Is there a gap in a four-state chain with the moves 01 ↔ 10 and 23 ↔ 32?

Each site of an infinite chain has the states |0⟩, |1⟩, |2⟩, |3⟩, and H = Σhᵢ, where hᵢ acts on 2 consecutive sites as P₁ + P₂, with orthogonal projectors on
P₁: |01⟩ − 3|10⟩
P₂: 3|23⟩ − |32⟩
Bound Δ, the infimum of the positive spectrum over all finite defects and domain walls between zero-energy states.

All bounds are rounded outwards (lower ones down, upper ones up). The percentage after “at least” comes from the printed bounds, and is rounded down.

The moves conserve the counts N(1), N(2) and N(3). Up to period 3, the repeating patterns on which no term acts are 0, 1, 2, 3, 02, 03, 12, 13, 002, 003, 022, 033, 112, 113, 122 and 133.

Upper bounds. H maps a finite defect in such patterns only to other shapes and positions of it, and any positive level among these is at least Δ (z is the Bloch phase per step, tried at ±1). A search of hundreds of defects for low levels gave these examples:
- …000 23 000… and …000 32 000… form a closed class, which stays in place. On it 10H = [[9,−3], [−3,1]]. Here there is 1 zero mode, and the next level is 1.
- …000 223 000…, …000 232 000… and …000 322 000… form a closed class, which stays in place. On it 10H = [[9,−3,0], [−3,10,−3], [0,−3,1]]. Here there is 1 zero mode, and the next level is 7/10.
- …000 1 000… only hops, in steps of 1. On it 10H = 10 − 3z − 3z⁻¹. At z = 1 this is 2/5.

On 3 sites, h₁+h₂ splits the strings on which it acts into connected classes:
001 010 100 (and 3 more with this spectrum): [[1,−3,0], [−3,10,−3], [0,−3,9]]/10, eigenvalues 0, 7/10, 13/10
012 102 (and 7 more with this spectrum): [[1,−3], [−3,9]]/10, eigenvalues 0, 1

Lower bounds. Let εₘ be the least nonzero level of m consecutive terms with open ends. Terms more than 1 apart commute, so their products are ≥ 0, and ‖h‖ ≤ 1. Squaring the block and adding its translates, as Knabe did, then gives Δ ≥ (mεₘ − 1)/(m − 1). A semidefinite program also finds a γ for which H² − γH splits into positive m-term pieces and positive distant products, so Δ ≥ γ.
m | largest matrix | εₘ ≥ | in the class of | Knabe | unknowns in the program | γ | seconds
2 | 3 | 7/10 | 001 | 2/5 | 2 | 0.400000 | 0.02
3 | 6 | 0.5757 | 0001 | 0.363 | – | not run | 0.01
4 | 10 | 0.5145 | 00001 | 0.352 | – | not run | 0.04
5 | 20 | 0.4803 | 000001 | 0.350 | – | not run | 0.1

A short certificate, checked exactly, is M = {h₁,h₂} + (3/10)h₁ + (3/10)h₂ ≥ 0, with h² = h. The anticommutators have total weight 1 at distance 1, as in H², and farther terms commute and have products ≥ 0. So the translates of M add up to at most H² − (2/5)H, and Δ ≥ 2/5. On each class of connected states on which a term acts, M is
001 010 100 (and 3 more with this spectrum): [[3,−12,9], [−12,48,−36], [9,−36,27]]/100, eigenvalues 0 (×2), 39/50
012 102 (and 7 more with this spectrum): [[3,−9], [−9,27]]/100, eigenvalues 0, 3/10

The certificate meets the last defect's level, so Δ = 2/5 exactly. The level ε₅ exceeds Δ by at least 20%.